Rydberg blockade on a 9×8 array, at detuning Δ = 2

72 atoms sit on a square grid of spacing 1:
  1  2  3  4  5  6  7  8
  9 10 11 12 13 14 15 16
 17 18 19 20 21 22 23 24
 25 26 27 28 29 30 31 32
 33 34 35 36 37 38 39 40
 41 42 43 44 45 46 47 48
 49 50 51 52 53 54 55 56
 57 58 59 60 61 62 63 64
 65 66 67 68 69 70 71 72
A radius of 1.2 blockades 127 pairs. No such pair may be doubly excited. In units of half the Rabi frequency, H = −Σ σˣᵢ − Δk on the allowed configurations, where k counts excited atoms and Δ = 2. Bound the lowest energy E₀.

Bounds, including those on Hψ/ψ, ⟨k⟩ and the cliques' levels, are rounded outwards (lower ones down, upper ones up). Widths come from the printed bounds.

Keeping the blockade only inside the cliques {1,2}, {3,4}, {5,6}, {7,8}, {9,17}, {10,18}, {11,19}, {12,20}, {13,21}, {14,15}, {16,24}, {22,23}, {25,26}, {27,28}, {29,30}, {31,32}, {33,41}, {34,42}, {35,36}, {37,38}, {39,40}, {43,44}, {45,53}, {46,54}, {47,55}, {48,56}, {49,50}, {51,52}, {57,58}, {59,60}, {61,69}, {62,70}, {63,71}, {64,72}, {65,66}, {67,68} enlarges the space, which can only lower the energy. Each clique is then a superatom whose drive grows as √size, with lowest level −(2 + √(4 + 4×2))/2 > −2.733, so E₀ ≥ −36×2.733 = −98.388. Keeping it inside the larger parts {1…24}, {25…48} and {49…72}, with 39,561, 39,561 and 39,561 states, certified diagonalization gives E₀ ≥ −28.993 − 28.993 − 28.993 = −86.979.

Off-diagonal elements are ≤ 0, so E₀ ≥ min Hψ/ψ for any ψ > 0 (Barta). The N(k) configurations with k excitations leave at most F(k) atoms free to be excited. Take ψ = 1.36ᵏ. Then Hψ/ψ (last column) is lowest for an excited set that leaves the most free:
k | N | F | −k/1.36 − 2k − 1.36F ≥
0 | 1 | 72 | −97.92
1 | 72 | 69 | −96.58
2 | 2429 | 66 | −95.24
3 | 51,084 | 64 | −95.25
4 | 751,761 | 62 | −95.27
5 | 8,238,066 | 59 | −93.92
6 | 69,854,909 | 57 | −93.94
7 | 470,262,258 | 55 | −93.95
8 | 2,559,099,153 | 53 | −93.97
9 | 11,405,779,062 | 51 | −93.98
10 | 42,040,864,507 | 48 | −92.64
11 | 129,091,335,162 | 46 | −92.65
12 | 332,048,601,820 | 44 | −92.67
13 | 718,473,029,096 | 42 | −92.68
14 | 1,311,947,375,517 | 40 | −92.7
15 | 2,026,706,713,276 | 38 | −92.71
16 | 2,653,839,440,976 | 36 | −92.73
17 | 2,950,232,968,200 | 34 | −92.74
18 | 2,788,333,299,305 | 32 | −92.76
19 | 2,243,561,309,068 | 30 | −92.78
20 | 1,539,190,688,200 | 28 | −92.79
21 | 901,968,387,058 | 26 | −92.81
22 | 452,491,964,859 | 24 | −92.82
23 | 194,884,723,410 | 22 | −92.84
24 | 72,311,117,768 | 21 | −94.21
25 | 23,210,589,420 | 19 | −94.23
26 | 6,474,725,655 | 17 | −94.24
27 | 1,577,068,688 | 15 | −94.26
28 | 336,800,995 | 13 | −94.27
29 | 63,229,176 | 11 | −94.29
30 | 10,428,132 | 10 | −95.66
31 | 1,500,264 | 8 | −95.68
32 | 184,706 | 6 | −95.69
33 | 18,708 | 4 | −95.71
34 | 1452 | 3 | −97.08
35 | 76 | 1 | −97.1
36 | 2 | 0 | −98.48
So this ψ gives E₀ ≥ −98.48. From above, ψ = 3.4ᵏ weights the rows by N×11.56ᵏ, mostly k = 28 (1.8%), k = 29 (4.0%), k = 30 (7.6%), k = 31 (12.6%), k = 32 (18.0%), k = 33 (21.1%), k = 34 (18.9%), k = 35 (11.4%) and k = 36 (3.5%). The unrounded weights give ⟨k⟩ ≥ 32.537, so E₀ ≤ −(2 + 2/3.4)⟨k⟩ ≤ −84.21.

Now let ψ be any function of k. Barta gives E₀ ≥ −94.53 if every ratio r(k) = ψ(k+1)/ψ(k) has F(k)r(k) ≤ 94.53 − 2k − k/r(k−1). Rounding each down:
  r(0) = 94.53/72 → 1.312
  r(1) = (94.53 − 2 − 1/1.312)/69 → 1.329
  r(2) = (94.53 − 4 − 2/1.329)/66 → 1.348
  r(3) = (94.53 − 6 − 3/1.348)/64 → 1.348
  then 1.347, 1.369, 1.371, 1.371, 1.371, 1.371, 1.4, 1.405, 1.408, 1.411, 1.415, 1.419, 1.423, 1.428, 1.435, 1.442, 1.452, 1.464, 1.479, 1.499, 1.453, 1.438, 1.438, 1.45, 1.478, 1.537, 1.501, 1.484, 1.494, 1.61, 1.803, 5.117
and finally 94.53 − 72 − 36/5.117 ≈ 15 ≥ 0. This is a tridiagonal eigenproblem with squared off-diagonals (k+1)F(k) = 72, 138, 198, 256, 310, 354, 399, 440, 477, 510, 528, 552, 572, 588, 600, 608, 612, 612, 608, 600, 588, 572, 552, 528, 525, 494, 459, 420, 377, 330, 310, 256, 198, 136, 105, 36. Rayleigh's upper bound replaces F(k) by its mean (k+1)N(k+1)/N(k), giving 72, 135, 189, 235, 274, 305, 330, 348, 361, 369, 372, 370, 366, 358, 348, 335, 321, 306, 290, 274, 258, 243, 228, 214, 201, 189, 178, 167, 158, 148, 138, 126, 110, 89.7, 64.1, 34.1.

Barta's and Rayleigh's bounds, each optimized separately, with parameters counted after symmetry and widths relative to the 12.27 that driving provably gains below −72:
  ψ(k), from the two tridiagonal eigenvalues (36 parameters, 0.9 s): [−94.53, −84.27], 84%
The larger parts do better from below, and narrow that to [−86.979, −84.27], 22%.

Elsewhere ψ(k) gives [−15.74, −14.72] at Δ = −4, [−48.10, −37.16] at Δ = 0 and [−721.88, −721.69] at Δ = 20. For large Δ the ends approach −36Δ − 36/Δ and −36Δ − 34.1/Δ.